Grand potential of free fermions on a three-dimensional net with coordination 2, 4 and 6 at T = 1

The infinite net has sites A, B, C and D in each cell (r₁,r₂,r₃). The bonds are A–C, A–D(0,−1,0), B–B(0,0,1), B–C, B–C(−1,0,0), B–D, B–D(0,−1,0), C–D and their translates, where a bare letter means cell 0. Spinless fermions hop with the one-particle matrix h, whose elements are −1 on every bond, at zero chemical potential. With Boltzmann's constant 1, bound W = −T ln 2 − Ω, where Ω is the grand potential per site.

Bounds are rounded outwards (lower ones down, upper ones up), and the gaps between them come from the printed numbers. The factor by which the site weights grow is rounded up to a multiple of 1/2.

Over h's eigenvalues ε, Ω = ⟨ε⟩/2 − T⟨ln 2cosh(ε/2T)⟩. So W is the mean of g(x) = ln cosh((1/2)√x) over the spectrum of x = h². As a sum of T ln(1 + x/ν²) over Matsubara frequencies ν, g has derivatives of alternating sign. The absolute entries of h map the site weights (1, 3, 2, 2) to (4, 14, 9, 9), at most 5 times as much, so x ≤ 25.

Summing the squares in a row of hᵏ gives the diagonal of h²ᵏ.
At A, h²: 2×1² = 2; h⁴: 2×2² + 4×1² = 12; h⁶: 2×6² + 4×2² + 16×1² = 104; h⁸: 20² + 12² + 2×11² + 2×9² + 6×3² + 17×2² + 40×1² = 1110.
At B, h²: 6×1² = 6; h⁴: 6² + 2² + 20×1² = 60; h⁶: 2×11² + 2×10² + 2×9² + 13×2² + 42×1² = 698; h⁸: 60² + 20² + 4×17² + 6×16² + 4×15² + 14² + 2×13² + 12² + 2×11² + 5² + 3×4² + 18×3² + 46×2² + 43×1² = 8974.
At C, h²: 4×1² = 4; h⁴: 4² + 2² + 12×1² = 32; h⁶: 10² + 9² + 7² + 6² + 7×2² + 36×1² = 330; h⁸: 32² + 20² + 2×16² + 2×15² + 14² + 5×13² + 12² + 9² + 5×4² + 9×3² + 25×2² + 63×1² = 3976.
At D, h²: 4×1² = 4; h⁴: 4² + 2² + 12×1² = 32; h⁶: 10² + 9² + 7² + 6² + 7×2² + 36×1² = 330; h⁸: 32² + 20² + 2×16² + 2×15² + 2×14² + 3×13² + 2×12² + 9² + 5² + 4×4² + 7×3² + 28×2² + 62×1² = 3980.

For k = 0, 1, …, the moments mₖ = ⟨xᵏ⟩ begin 1, 4, 34, 731/2, 4510, 61384, 1799063/2, 27913285/2. The means of (25 − x)xᵏ begin 21, 66, 969/2, 9255/2, 51366, 1270137/2.

A Gauss, Radau or Lobatto rule replaces the spectrum by a few weighted nodes with the same moments up to order K, fixing none, one or both ends of x's range as nodes. The others are the roots of a polynomial that is orthogonal under the weight which vanishes at those ends. The rule integrates a Hermite interpolant of g, whose remainder has one sign, so rules with a node at 0 give lower bounds and the others upper bounds.
K = 1: Lobatto gives (21/25) g(0) + (4/25) g(25), so W ≥ 0.290.
   Gauss gives g(4), so W ≤ 0.434.
K = 2: Radau gives (9/17) g(0) + (8/17) g(17/2), so W ≥ 0.384.
   Radau gives (49/51) g(22/7) + (2/51) g(25) ≈ 0.3364 + 0.0711, so W ≤ 0.408.
K = 3: Lobatto gives 0.4804 g(0) + 0.5091 g(323/44) + (68/6475) g(25) ≈ 0 + 0.3696 + 0.0190, so W ≥ 0.3886.
   Gauss, from the roots of 4x² − 51x + 68, gives 0.74423 g((51 − √1513)/8) + 0.25577 g((51 + √1513)/8) ≈ 0.1327 + 0.2602, so W ≤ 0.3929.
K = 4: Radau, from the roots of 408x² − 7484x + 26333, gives 0.3900 g(0) + 0.48526 g(4.7471) + 0.124774 g(13.5960) ≈ 0 + 0.244311 + 0.146637, so W ≥ 0.39094.
   Radau, from the roots of 2586x² − 28978x + 31411, gives 0.689027 g(1.21589) + 0.307265 g(9.98983) + 0.0037077 g(25) ≈ 0.099811 + 0.285360 + 0.006724, so W ≤ 0.39190.
K = 5: Lobatto, from the roots of 31411x² − 510281x + 1543587, gives 0.361636 g(0) + 0.465868 g(4.01950) + 0.171044 g(12.2258) + 0.00145164 g(25) ≈ 0 + 0.20295 + 0.18558 + 0.00263, so W ≥ 0.39116.
   Gauss, from the roots of 6846x³ − 161520x² + 900124x − 611029, gives 0.58522 g(0.7860) + 0.353911 g(7.34308) + 0.0608641 g(15.4643) ≈ 0.055708 + 0.257006 + 0.078666, so W ≤ 0.39138.
K = 6: Radau, from the roots of 611029x³ − 17581884x² + 138407468x − 258854025, gives 0.3078 g(0) + 0.407201 g(2.72297) + 0.2518622 g(9.272177) + 0.0331301 g(16.7791) ≈ 0 + 0.1252451 + 0.2205967 + 0.0454368, so W ≥ 0.391278.
   Radau, from the roots of 9303607x³ − 199438397x² + 998414319x − 586661100, gives 0.553559 g(0.675997) + 0.3566027 g(6.576284) + 0.08924958 g(14.18439) + 0.000588976 g(25) ≈ 0.0455145 + 0.2365030 + 0.1082452 + 0.0010681, so W ≤ 0.391331.

Gaps are relative to the last row's midpoint, W ≈ 0.391, and K = 9 is skipped.
K | W ≥ | W ≤ | gap/W
6 | 0.391278 | 0.391331 | 0.014%
7 | 0.391291 | 0.391305 | 0.0036%
8 | 0.3912993 | 0.3913025 | 0.00082%
10 | 0.39130053 | 0.39130074 | 5.4×10⁻⁵%
These rules and 14 exact moments took 0.4 s. The high-temperature series begins 1/2 − 17/96 + 731/5760 − 7667/64512 ≈ 0.3310. At K = 8, knowing only x ≤ 50 gives W ≤ 0.3913035, and having no ceiling W ≤ 0.3913049, which multiply the gap by 1.3 and 1.8.

Now reverse the hopping's sign on the A–D(0,−1,0) bonds.
At A, h²: 2×1² = 2; h⁴: 2² + 4×1² = 8; h⁶: 2×4² + 16×1² = 48.
At B, h²: 6×1² = 6; h⁴: 6² + 20×1² = 56; h⁶: 2×11² + 2×9² + 2×8² + 9×2² + 42×1² = 610.
At C and D, h²: 4×1² = 4; h⁴: 4² + 12×1² = 28; h⁶: 9² + 8² + 7² + 4² + 3×2² + 36×1² = 258.
The moments become 1, 4, 30, 587/2, 3334, 41834, …, first differing at m₂. With the same K for both models, it takes K = 3 to prove that this lowers Ω, by W ≥ 0.3979 against the old bound, W ≤ 0.3929.